A lower bound worked in full for H₂NNCO, (4e, 4o)

The model geometry is Cs, with these bond lengths in Å: C–O 1.16; C–N1 1.19; N1–N2 1.38; N2–H1, N2–H2 1.02. Angles: C–N1–N2 142°, O–C–N1 164°, H1–N2–N1 108°. Dihedrals: C–N1–N2–H1 121°, O–C–N1–N2 180°. H is the Coulomb Hamiltonian of 4 electrons in the 4 natural orbitals of a ¹A′ CASSCF/def2-SVP solution, with 13 inner orbitals (11 a′, 2 a″) kept full.

Orbitals (Cs labels; main atomic weights):
1 (a″): π(C–N1); N1 2p 72%, C 2p 17%
2 (a′): mixed; N1 2p 66%, C 2p 14%
3 (a′): π*(C–O, C–N1); C 2p 47%, N1 2p 22%, non-valence 11%
4 (a″): π*(C–O, C–N1); C 2p 52%, N1 2p 24%, non-valence 10%

With E_pq = Σ_σ a†_pσ a_qσ, and leaving out the constant energy of the nuclei and inner orbitals, H = Σ h_pq E_pq + ½ Σ (pq|rs)(E_pq E_rs − δ_qr E_ps). The integrals below, rounded to whole millihartrees (mEh), define this finite model, whose lower bounds say nothing about the continuum. Those not related to them by permutation symmetry are zero.
h₁₁ = −2017, h₂₂ = −2043, h₃₃ = −1422, h₄₄ = −1404, h₁₄ = −329, h₂₃ = −321
(11|11) = 553, (22|22) = 570, (33|33) = 538, (44|44) = 542, (11|22) = 506, (11|33) = 475, (11|44) = 519, (22|33) = 522, (22|44) = 490, (33|44) = 496
(12|12) = 28, (13|13) = 13, (14|14) = 146, (23|23) = 157, (24|24) = 25, (34|34) = 23
(11|14) = 118, (11|23) = 96, (12|13) = 8, (12|24) = 13, (12|34) = 20, (13|24) = 15, (13|34) = 3, (14|22) = 109, (14|23) = 119, (14|33) = 59, (14|44) = 70, (22|23) = 127, (23|33) = 65, (23|44) = 58, (24|34) = 5

Enclose its lowest singlet energy E by a trial state and a certificate short enough to check.

Energy bounds are rounded outwards (lower ones down, upper ones up), and floors on eigenvalues and the certificate's constant are rounded down. Gaps come from the printed energies.

The determinant Φ with occupations |2200⟩ has E₀ = 2h₁₁ + 2h₂₂ + (11|11) + (22|22) + 4(11|22) − 2(12|12) = −5029. These orthogonal functions have its spin:
E₃₂E₄₁Φ, with squared norm 4 and coupling to Φ −2(13|24) + 4(14|23) = 446
E₃₂²Φ/2, with coupling to Φ (23|23) = 157, lies −2h₂₂ + 2h₃₃ − (22|22) + (33|33) − 4(11|22) + 4(11|33) + 2(12|12) − 2(13|13) = 1116 above it
E₄₁²Φ/2, with coupling to Φ (14|14) = 146
E₃₁²E₄₂²Φ/4, with coupling to Φ 0
On Φ and these, H − E₀ has the lower triangle [0; 446, 5638; 157, 436, 1116; 146, 436, 0, 1157; 0, 446, 146, 157, 2395]. The coefficients 1, −0.06, −0.11, −0.1, 0.02 give E ≤ −5029 − 62.2852/1.0369 ≤ −5089.06. Full CI, which is numerically exact, gives E ≤ −5091.541, so the correlation energy E₀ − E is 62.541 mEh.

On 4 electrons, H is a sum over pairs of K = (h + h′)/3 + v, where h and h′ act on the pair's two electrons and v is their repulsion. A singlet has on average 3 singlet and 3 triplet pairs. Each costs at least K's lowest eigenvalue for its spin (the D condition). The normalized pair 11 has 2×(−2017)/3 + 553 = −791.7, and 12 has (−2017 − 2043)/3 + 506 ± 28. Here are K's blocks, as rounded lower triangles, each with a floor on its eigenvalues that was proved by exact elimination.
Singlet 11, 14, 22, 23, 33, 44: [−791.7; 11.8, −475.3; 28.0, 18.4, −792.0; 11.3, 35.0, 28.3, −476.0; 13.0, 4.2, 157.0, −59.4, −410.0; 146.0, −56.1, 25.0, 7.1, 23.0, −394.0] ≥ −864.0
Singlet 12, 13, 24, 34: [−819.3; −3.0, −658.3; 12.3, 139.0, −634.0; 134.0, −47.7, −44.0, −423.0] ≥ −863.2
Triplet 12, 13, 24, 34: [−875.3; −19.0, −684.3; 13.7, −99.0, −684.0; −104.0, 53.7, −54.0, −469.0] ≥ −900.6
Triplet 14, 23: [−767.3; 5.0, −790.0] ≥ −791.1
So E ≥ −3×864.0 − 3×900.6 = −5293.8, a gap of 323% of the correlation energy.

Holes give the Q condition. The full shell has the Fock elements F₁₁ = −2017 + 553 + 2×506 − 28 + 2×475 − 13 + 2×519 − 146 = 1349, F₂₂ = −2043 + 570 + 2×506 − 28 + 2×522 − 157 + 2×490 − 25 = 1353, F₃₃ = −1422 + 538 + 2×475 − 13 + 2×522 − 157 + 2×496 − 23 = 1909, F₄₄ = −1404 + 542 + 2×519 − 146 + 2×490 − 25 + 2×496 − 23 = 1954, F₁₄ = 179 and F₂₃ = 166, and the energy tr(h + F) = −321. Its 4 holes have −F for h and the same repulsion, and form 3 singlet and 3 triplet pairs.
Singlet 11, 14, 22, 23, 33, 44: [−346.3; 82.5, −436.0; 28.0, 18.4, −332.0; 11.3, 35.0, 101.4, −408.3; 13.0, 4.2, 157.0, 13.7, −734.7; 146.0, 14.6, 25.0, 7.1, 23.0, −760.7] ≥ −814.1
Singlet 12, 13, 24, 34: [−366.7; 48.7, −598.0; 62.3, 139.0, −587.3; 134.0, 2.3, 7.7, −768.7] ≥ −810.1
Triplet 12, 13, 24, 34: [−422.7; 32.7, −624.0; −36.3, −99.0, −637.3; −104.0, 3.7, −2.3, −814.7] ≥ −841.5
Triplet 14, 23: [−728.0; 5.0, −722.3] ≥ −731.0
So E ≥ −321 − 3×814.1 − 3×841.5 = −5287.8, a gap of 314%.

Subtracting squares first does better. Let γ_pq = ⟨E_pq⟩ and Γ_pq,rs = Σ_στ ⟨a†_pσ a†_qτ a_sτ a_rσ⟩ = Γ_qp,sr = Γ_rs,pq in a real state, so that ⟨H⟩ = Σ h_pq γ_pq + ½ Σ (pr|qs) Γ_pq,rs. ‖B‖² is ⟨B†B⟩ summed over any spin components, and P†_pq = a†_p↑a†_q↓ + a†_q↑a†_p↓ (one term if p = q).
s₁ = ‖E₂₃ + 0.59E₁₄ + 0.21E₃₂ + 0.2E₄₁‖² = 0.04γ₁₁ + 0.0441γ₂₂ + γ₃₃ + 0.3481γ₄₄ + 0.3881Γ₁₄,₄₁ + 1.0441Γ₂₃,₃₂ + 0.236Γ₁₁,₄₄ + 0.6478Γ₁₂,₄₃ + 1.264Γ₁₃,₄₂ + 0.42Γ₂₂,₃₃
s₂ = ‖P†₁₁ + 0.91P†₂₂ + 0.14P†₄₄ + 0.12P†₃₃‖² = 1.8621 − γ₁₁ − 0.8281γ₂₂ − 0.0144γ₃₃ − 0.0196γ₄₄ + 0.5Γ₁₁,₁₁ + 0.41405Γ₂₂,₂₂ + 0.0072Γ₃₃,₃₃ + 0.0098Γ₄₄,₄₄ + 0.91Γ₁₁,₂₂ + 0.12Γ₁₁,₃₃ + 0.14Γ₁₁,₄₄ + 0.1092Γ₂₂,₃₃ + 0.1274Γ₂₂,₄₄ + 0.0168Γ₃₃,₄₄
s₃ = ‖E₃₄ + 0.97E₂₁ − 0.69E₄₃ − 0.67E₁₂‖² = 0.9409γ₁₁ + 0.4489γ₂₂ + 0.4761γ₃₃ + γ₄₄ + 1.3898Γ₁₂,₂₁ + 1.4761Γ₃₄,₄₃ − 1.2998Γ₁₁,₂₂ + 2.8646Γ₁₃,₂₄ − 2.6786Γ₁₄,₂₃ − 1.38Γ₃₃,₄₄
s₄ = ‖E₁₄ − 0.23E₃₃ + 0.13E₃₂ + 0.12E₄₁‖² = 0.0144γ₁₁ + 0.0169γ₂₂ + 0.0529γ₃₃ + γ₄₄ − 0.0598γ₂₃ + 1.0144Γ₁₄,₄₁ + 0.0169Γ₂₃,₃₂ + 0.0529Γ₃₃,₃₃ + 0.24Γ₁₁,₄₄ + 0.26Γ₁₂,₄₃ + 0.0312Γ₁₃,₄₂ − 0.5152Γ₁₃,₄₃ − 0.0598Γ₂₃,₃₃
s₅ = ‖P†₁₃ + 0.7P†₁₂‖² = 2.98 − 1.49γ₁₁ − 0.49γ₂₂ − γ₃₃ − 1.4γ₂₃ + 0.49Γ₁₂,₁₂ + 0.49Γ₁₂,₂₁ + Γ₁₃,₁₃ + Γ₁₃,₃₁ + 1.4Γ₁₂,₁₃ + 1.4Γ₁₂,₃₁
s₆ = ‖P†₂₂ + 0.23P†₂₃ + 0.12P†₃₃ + 0.09P†₁₄‖² = 1.1364 − 0.0081γ₁₁ − 1.0529γ₂₂ − 0.0673γ₃₃ − 0.0081γ₄₄ − 0.5152γ₂₃ + 0.0081Γ₁₄,₁₄ + 0.0081Γ₁₄,₄₁ + 0.5Γ₂₂,₂₂ + 0.0529Γ₂₃,₂₃ + 0.0529Γ₂₃,₃₂ + 0.0072Γ₃₃,₃₃ + 0.18Γ₁₄,₂₂ + 0.0414Γ₁₄,₂₃ + 0.0414Γ₁₄,₃₂ + 0.0216Γ₁₄,₃₃ + 0.46Γ₂₂,₂₃ + 0.12Γ₂₂,₃₃ + 0.0552Γ₂₃,₃₃
s₇ = ‖P†₁₂ + 0.24P†₂₄ + 0.12P†₃₄‖² = 2.144 − γ₁₁ − 1.0576γ₂₂ − 0.0144γ₃₃ − 0.072γ₄₄ − 0.48γ₁₄ − 0.0576γ₂₃ + Γ₁₂,₁₂ + Γ₁₂,₂₁ + 0.0576Γ₂₄,₂₄ + 0.0576Γ₂₄,₄₂ + 0.0144Γ₃₄,₃₄ + 0.0144Γ₃₄,₄₃ + 0.48Γ₁₂,₂₄ + 0.24Γ₁₂,₃₄ + 0.48Γ₁₂,₄₂ + 0.24Γ₁₂,₄₃ + 0.0576Γ₂₄,₃₄ + 0.0576Γ₂₄,₄₃
s₈ = ‖P†₁₁ + 0.17P†₁₄ + 0.1P†₄₄‖² = 1.0678 − 1.0289γ₁₁ − 0.0389γ₄₄ − 0.374γ₁₄ + 0.5Γ₁₁,₁₁ + 0.0289Γ₁₄,₁₄ + 0.0289Γ₁₄,₄₁ + 0.005Γ₄₄,₄₄ + 0.34Γ₁₁,₁₄ + 0.1Γ₁₁,₄₄ + 0.034Γ₁₄,₄₄
s₉ = ‖E₂₄ + 0.83E₁₃ + 0.33E₃₄‖² = 0.6889γ₃₃ + 1.1089γ₄₄ + 0.6889Γ₁₃,₃₁ + Γ₂₄,₄₂ + 0.1089Γ₃₄,₄₃ + 1.66Γ₁₄,₃₂ + 0.5478Γ₁₄,₃₃ + 0.66Γ₂₄,₄₃
s₁₀ = ‖E₁₃ − 0.76E₂₄ − 0.22E₃₄‖² = γ₃₃ + 0.626γ₄₄ + Γ₁₃,₃₁ + 0.5776Γ₂₄,₄₂ + 0.0484Γ₃₄,₄₃ − 1.52Γ₁₄,₃₂ − 0.44Γ₁₄,₃₃ + 0.3344Γ₂₄,₄₃

In ⟨H⟩ − 247s₁ − 77s₂ − 34s₃ − 182s₄ − 10.2s₅ − 166s₆ − 68s₇ − 129.8s₈ − 70.4s₉ − 16.6s₁₀, these coefficients change:
constant: −1.8621×77 − 2.98×10.2 − 1.1364×166 − 2.144×68 − 1.0678×129.8 ≥ −646.82
γ₁₁: −2017 − 0.04×247 + 77 − 0.9409×34 − 0.0144×182 + 1.49×10.2 + 0.0081×166 + 68 + 1.0289×129.8 ≈ −1766.4
γ₂₂: −2043 − 0.0441×247 + 0.8281×77 − 0.4489×34 − 0.0169×182 + 0.49×10.2 + 1.0529×166 + 1.0576×68 ≈ −1756.77
γ₃₃: −1422 − 247 + 0.0144×77 − 0.4761×34 − 0.0529×182 + 10.2 + 0.0673×166 + 0.0144×68 − 0.6889×70.4 − 16.6 ≈ −1736.45
γ₄₄: −1404 − 0.3481×247 + 0.0196×77 − 34 − 182 + 0.0081×166 + 0.072×68 + 0.0389×129.8 − 1.1089×70.4 − 0.626×16.6 ≈ −1781.64
γ₁₄: −658 + 0.48×68 + 0.374×129.8 ≈ −576.81
γ₂₃: −642 + 0.0598×182 + 1.4×10.2 + 0.5152×166 + 0.0576×68 ≈ −527.4
Γ₁₁,₁₁: 276.5 − 0.5×77 − 0.5×129.8 = 173.1
Γ₁₂,₁₂: 506 − 0.49×10.2 − 68 ≈ 433
Γ₁₂,₂₁: 28 − 1.3898×34 − 0.49×10.2 − 68 ≈ −92.25
Γ₁₃,₁₃: 475 − 10.2 = 464.8
Γ₁₃,₃₁: 13 − 10.2 − 0.6889×70.4 − 16.6 ≈ −62.3
Γ₁₄,₁₄: 519 − 0.0081×166 − 0.0289×129.8 ≈ 513.9
Γ₁₄,₄₁: 146 − 0.3881×247 − 1.0144×182 − 0.0081×166 − 0.0289×129.8 ≈ −139.58
Γ₂₂,₂₂: 285 − 0.41405×77 − 0.5×166 ≈ 170.12
Γ₂₃,₂₃: 522 − 0.0529×166 ≈ 513.22
Γ₂₃,₃₂: 157 − 1.0441×247 − 0.0169×182 − 0.0529×166 ≈ −112.75
Γ₂₄,₂₄: 490 − 0.0576×68 ≈ 486.08
Γ₂₄,₄₂: 25 − 0.0576×68 − 70.4 − 0.5776×16.6 ≈ −58.9
Γ₃₃,₃₃: 269 − 0.0072×77 − 0.0529×182 − 0.0072×166 ≈ 257.62
Γ₃₄,₃₄: 496 − 0.0144×68 ≈ 495.02
Γ₃₄,₄₃: 23 − 1.4761×34 − 0.0144×68 − 0.1089×70.4 − 0.0484×16.6 ≈ −36.64
Γ₄₄,₄₄: 271 − 0.0098×77 − 0.005×129.8 ≈ 269.6
Γ₁₁,₁₄: 236 − 0.34×129.8 ≈ 191.87
Γ₁₁,₂₂: 28 − 0.91×77 + 1.2998×34 ≈ 2.12
Γ₁₁,₃₃: 13 − 0.12×77 = 3.76
Γ₁₁,₄₄: 146 − 0.236×247 − 0.14×77 − 0.24×182 − 0.1×129.8 ≈ 20.27
Γ₁₂,₁₃: 192 − 1.4×10.2 = 177.72
Γ₁₂,₂₄: 26 − 0.48×68 = −6.64
Γ₁₂,₃₁: 16 − 1.4×10.2 = 1.72
Γ₁₂,₃₄: 30 − 0.24×68 = 13.68
Γ₁₂,₄₂: 218 − 0.48×68 = 185.36
Γ₁₂,₄₃: 238 − 0.6478×247 − 0.26×182 − 0.24×68 ≈ 14.35
Γ₁₃,₂₄: 40 − 2.8646×34 ≈ −57.4
Γ₁₃,₄₂: 238 − 1.264×247 − 0.0312×182 ≈ −79.89
Γ₁₃,₄₃: 118 + 0.5152×182 ≈ 211.77
Γ₁₄,₂₂: 26 − 0.18×166 = −3.88
Γ₁₄,₂₃: 40 + 2.6786×34 − 0.0414×166 = 124.2
Γ₁₄,₃₂: 30 − 0.0414×166 − 1.66×70.4 + 1.52×16.6 ≈ −68.5
Γ₁₄,₃₃: 6 − 0.0216×166 − 0.5478×70.4 + 0.44×16.6 ≈ −28.85
Γ₁₄,₄₄: 140 − 0.034×129.8 ≈ 135.59
Γ₂₂,₂₃: 254 − 0.46×166 = 177.64
Γ₂₂,₃₃: 157 − 0.42×247 − 0.1092×77 − 0.12×166 ≈ 24.93
Γ₂₂,₄₄: 25 − 0.1274×77 ≈ 15.19
Γ₂₃,₃₃: 130 + 0.0598×182 − 0.0552×166 ≈ 131.72
Γ₂₄,₃₄: 116 − 0.0576×68 ≈ 112.08
Γ₂₄,₄₃: 10 − 0.0576×68 − 0.66×70.4 − 0.3344×16.6 ≈ −45.93
Γ₃₃,₄₄: 23 − 0.0168×77 + 1.38×34 ≈ 68.63
Sharing each, unrounded, among its equal moments gives new integrals, and a new K.
Singlet 11, 14, 22, 23, 33, 44: [−831.40; −0.29, −808.35; 2.12, −2.74, −830.94; 11.31, 27.85, 1.30, −763.94; 3.76, −20.40, 24.93, −31.17, −642.39; 20.27, −40.08, 15.19, 7.07, 68.63, −648.57] ≥ −835.26
Singlet 12, 13, 24, 34: [−833.64; 1.82, −765.12; −6.78, −68.64, −752.29; 14.02, 12.75, −54.82, −714.31] ≥ −835.29
Triplet 12, 13, 24, 34: [−649.14; 0.10, −640.52; 0.14, 11.25, −634.48; −0.34, −6.75, −8.89, −641.04] ≥ −649.17
Triplet 14, 23: [−529.20; 96.35, −538.44] ≥ −630.29
So E ≥ −646.82 − 3×835.29 − 3×649.17 = −5100.20, a gap of 14%, and with the short trial state −5100.20 ≤ E ≤ −5089.06.

What each square buys, with the weights optimized afresh each time:
square | E ≥ with those up to it | E ≥ with all but it
s₁ | −5204.0 | −5253.7
s₂ | −5186.8 | −5147.1
s₃ | −5164.6 | −5106.6
s₄ | −5161.3 | −5117.9
s₅ | −5158.2 | −5102.8
s₆ | −5150.3 | −5147.9
s₇ | −5138.7 | −5149.3
s₈ | −5110.6 | −5137.9
s₉ | −5101.0 | −5109.5
s₁₀ | −5099.5 | −5101.0

A semidefinite program over all squares of aa, a†a† and a†a (DQG) certifies −5093.000 (a gap of 2.3%, in 0.06 s). Adding T1 and T2′, the sums of two squares of cubic operators whose three-electron terms cancel, gives −5091.859 (a gap of 0.51%, in 0.2 s).